Weighted clusters for the SU(4) Heisenberg model on the bond-decorated kagome lattice

SU(4) spins, each with four colours, sit on the infinite kagome lattice with an extra site on every bond. Its 2D cell has nine sites (A1 to A3, B1 to B6), and B2(0,−1) is B2 shifted by (0,−1) cells. Each cell's twelve bonds are equivalent, with J = 1: A1–B1, A1–B2, A1–B4, A1–B5, A2–B1, A2–B2(0,−1), A2–B3, A2–B6(−1,0), A3–B3, A3–B4, A3–B5(1,−1), A3–B6.
H = Σ J Pᵢⱼ counts each bond once. Pᵢⱼ swaps two sites' colours. Bound the ground-state energy per site, e.

Bounds are rounded outwards (lower ones down, upper ones up), and a tiny safety margin can shift even round values. Gaps and percentages come from the printed numbers.

Let p be the mean of ⟨P⟩ over the bonds. Then e = (4/3)p. The contents of Young diagrams with at most four rows show 4p ≥ −3 on a four-arm star (A1, B1, B2, B4, B5). Multiplying by 1/3 gives e ≥ −1.0000.

Any state bounds e from above. These repeat a unit along the given cell vectors, perhaps with commuting or disjoint gates on top, so that interval arithmetic can evaluate them on the infinite lattice.
optimized unit | repeated by | e ≤
nine unentangled spins | (1,0) (0,1) | 10⁻⁶
one 8-site, one 6-site and one 4-site cluster | (1,0) (1,−2) | −0.6626
one 8-site, one 6-site and one 4-site cluster joined by six 2-site gates | (1,0) (1,−2) | −0.6912

For Anderson's cluster bound, spread one cell's total coupling, 12 for p, over the matching terms in a cluster, to make an operator W. Averaged over its symmetry copies, ⟨W⟩ = 9e in the ground state, so e ≥ λ/9 for its lowest eigenvalue λ. The weights can be tuned, and other terms added with weights that cancel over equivalent places, since neither changes that average. These are five of 38 clusters tried with tuned weights, each the best trade-off of bound and simplicity in its size range, except II, picked as a weaker contrast:
I, A1 with its four neighbours: A1, B1, B2, B4, B5
II, a hexagon: A1, B1, A2, B3, A3, B4
III, A1 with its four neighbours and two further sites: A1, B1, B2, B4, B5, A2, A3(−1,1)
IV, A1 with its four neighbours and three further sites: A1, B1, B2, B4, B5, A2, A2(0,1), A3(−1,1)
V, A1 with its four neighbours and four further sites: A1, B1, B2, B4, B5, A2, A3, A2(0,1), A3(−1,1)

The table has certified lower bounds on e, with the number of free weights in brackets. The gap is from a row's best bound to the best trial state's energy, relative to 1.0245, that state's depth below the infinite-temperature energy 1/3.
cluster | sites | bonds | equal weights | tuned weights | added pair terms | added three-site terms | gap | seconds
I | 5 | 4 | −1.0001 | none free | none free | none free | 30% | <0.1
II | 6 | 6 | −1.0235 | none free | none free | none free | 32% | <0.1
III | 7 | 6 | −1.0084 | −0.9278 (2) | −0.9230 (3) | −0.9230 (5) | 23% | 0.4
IV | 8 | 7 | −1.0038 | −0.9082 (6) | −0.9049 (18) | −0.9029 (51) | 21% | 1
V | 9 | 8 | −0.9811 | −0.8954 (1) | −0.8954 (2) | not run | 20% | 0.5
On V, tuned weights close 30% of the gap from −0.9811 and added pair terms none. The 5 sites of I beat the 6 of II by 0.0234.

Number the sites of V from 1 to 9. Each row's terms share its weight evenly.
for | terms | equal weight | mean in a ground state of that W | tuned weight
p | 1–2, 1–3, 1–4, 1–5 | 6 | −0.536 | 9.2
p | 2–6, 3–8, 4–7, 5–9 | 6 | −0.935 | 2.8
Equal weights let p be −0.935 on 2–6 but −0.536 on the equivalent 1–2. Tuning gives these two terms the weights 0.70 and 2.3, and both means become −0.671 in a mixture of the tuned W's lowest states. For the Young diagrams [4,2,2,1], [4,3,1,1], [3,3,2,1], [3,2,2,2], [5,2,1,1], W's lowest levels are −8.0579, −8.0437, −7.9555, −7.9373, −7.4980, and no other sector goes below the least of them. With these rounded weights, interval Cholesky factorization proves W ≥ −8.0579, so e ≥ −0.8954.

So −0.8954 ≤ e ≤ −0.6912, which is 0.6912 to 0.8954 below the unentangled state's 0.